The ground-state spin of Mn₈Fe₄ as a ring of 4 diamonds

Sites 1, 4, 7, 10 are Fe³⁺ (s = 5/2); sites 2, 3, 5, 6, 8, 9, 11, 12 are Mn³⁺ (s = 2). H = Σ J Sᵢ·Sⱼ over 20 bonds (model values, cm⁻¹):
J = 10 on 1–2, 1–3, 1–11, 1–12, 2–4, 3–4, 4–5, 4–6, 5–7, 6–7, 7–8, 7–9, 8–10, 9–10, 10–11, 10–12
J = 4 on 2–3, 5–6, 8–9, 11–12
Without diagonalizing, which total spin from 0 to 26 has the least energy E(S)? M is the total Sᶻ.

Bounds are rounded outwards (lower ones down, upper ones up). Differences and the percentage come from the printed bounds.

Lieb–Mattis fails on the loop 1–2–3–1, with its 3 antiferromagnetic bonds. A best collinear state turns 2, 3, 5, 6, 8, 9, 11, 12 down and frustrates 2–3, 5–6, 8–9, 11–12, for an energy −864 + 2×64 = −736 and |M| = 6.

S(A) sums the spins on the sites A, and a ⊗ b → c gives the sizes of two spins and of their sum. In a coupled state Sᵢ acts as gᵢS(A) (projection theorem), with g = 1 at first. Joining A to B adds the energy K times the product S(A)·S(B), where K = Σ J gᵢgⱼ over the bonds between them:
  Align S(2,3,11,12) to 8: g = 1/4, inner bonds 2×4×4 = 32.
  Align S(4,10) to 5: g = 1/2.
  Align S(5,6,8,9) to 8: g = 1/4, inner bonds 2×4×4 = 32.
  S(5,6,8,9) with S₇, 8 ⊗ 5/2 → 11/2: product (35.75 − 72 − 8.75)/2 = −22.5, K = 4×10×(1/4) = 10, energy −225; g scales by (72 − 22.5)/35.75 = 18/13 and −5/13.
  S₁ with S(2,3,11,12), 5/2 ⊗ 8 → 11/2: product (35.75 − 8.75 − 72)/2 = −22.5, K = 4×10×(1/4) = 10, energy −225; g scales by (8.75 − 22.5)/35.75 = −5/13 and 18/13.
  S(1,2,3,11,12) with S(5…9), 11/2 ⊗ 11/2 → 11: product (132 − 35.75 − 35.75)/2 = 30.25, K = 0, energy 0; g scales by 1/2 and 1/2.
  S(1,2,3,5…9,11,12) with S(4,10), 11 ⊗ 5 → 6: product (42 − 132 − 30)/2 = −60, K = 8×10×(9/52)×(1/2) = 90/13, energy −5400/13.
So min E ≤ 2×32 − 2×225 − 5400/13 = −10418/13, with S = 6. A matrix-product state certifies E(6) ≤ −822.71. Any sector with a lower bound above that is out.

Split H − 50M into solvable pieces and their symmetry images, whose minima add up to a lower bound. M′ is a piece's own M:
  8 S₁·S(2,3) − 20M′ is least at 5/2 ⊗ 4 → 3/2: 8×(−12.5) − 20×(3/2) = −130 [8 images]
  S(1,2,3)² − 5M′ is least at spin 3/2: 3.75 − 5×(3/2) = −3.75 [8 images]
Bonds in several pieces get their full J: 8 + 2 = 10 on 1–2; 2×2 = 4 on 2–3 (and bonds equivalent by symmetry). The pieces' fields total 2×20 + 2×5 = 50 on every site. Subtract the squares' s(s+1) terms, 166. The sum is −8×130 − 8×3.75 − 166 = −1236, so at M = S, E(S) ≥ −1236 + 50S. That reaches −822.71 at S ≈ 8.27, and excludes S ≥ 9.

A moment bound minimizes ⟨H⟩ requiring only ⟨O†O⟩ ≥ 0 for spin polynomials O of a given degree (at degree 3, scalars and vectors on connected sites), and that S² acts as S(S+1) in the moments used. Optimality adds two facts about a sector's lowest state: ⟨[H, Sᵢ·Sⱼ×Sₖ]⟩ = 0, and ⟨[O, [H, O]]⟩ ≥ 0 for O = Σ c Sᵢ·Sⱼ. Certified bounds on E(S) (costs are for S = 6), with a dash where one wasn't run:
S | multiplets | degree 1 (7 moments, <0.1 s) ≥ | degree 2 (109, 0.1 s) ≥ | + optimality (109, 0.3 s) ≥ | + degree 3 (327, 0.7 s) ≥ | trial ≤
0 | 641,690 | −782.67 | – | – | – | –
1 | 1,862,805 | −831.01 | −681.87 | – | – | –
2 | 2,906,751 | −867.47 | −708.20 | – | – | –
3 | 3,685,500 | −903.88 | −735.84 | – | – | –
4 | 4,149,676 | −940.59 | −764.44 | – | – | –
5 | 4,292,771 | −977.65 | −793.74 | −793.48 | −792.11 | −790.52
6 | 4,147,521 | −1015.04 | −823.51 | −823.36 | −822.78 | −822.71
7 | 3,775,926 | −1052.72 | −788.70 | −787.92 | −786.30 | −785.87
8 | 3,255,666 | −1034.01 | −747.60 | – | – | –
The spins not listed are already excluded.

Degree 1 removes S = 0; degree 2 removes S = 1 to 5, 7 and 8. E(6) is enclosed to 0.07 cm⁻¹ (0.0085% of 822.71). So the ground state has S = 6, as the collinear state suggests. The lowest level of another spin lies between −792.11 + 822.71 = 30.6 and −790.52 + 822.78 = 32.26 cm⁻¹ higher.

Uncertified mean ⟨Sᶻᵢ⟩ at M = S = 6 in the last relaxation (trial state in brackets): −2.06 (−2.06) on {1,4,7,10}, 1.78 (1.78) on {2,3,5,6,8,9,11,12}.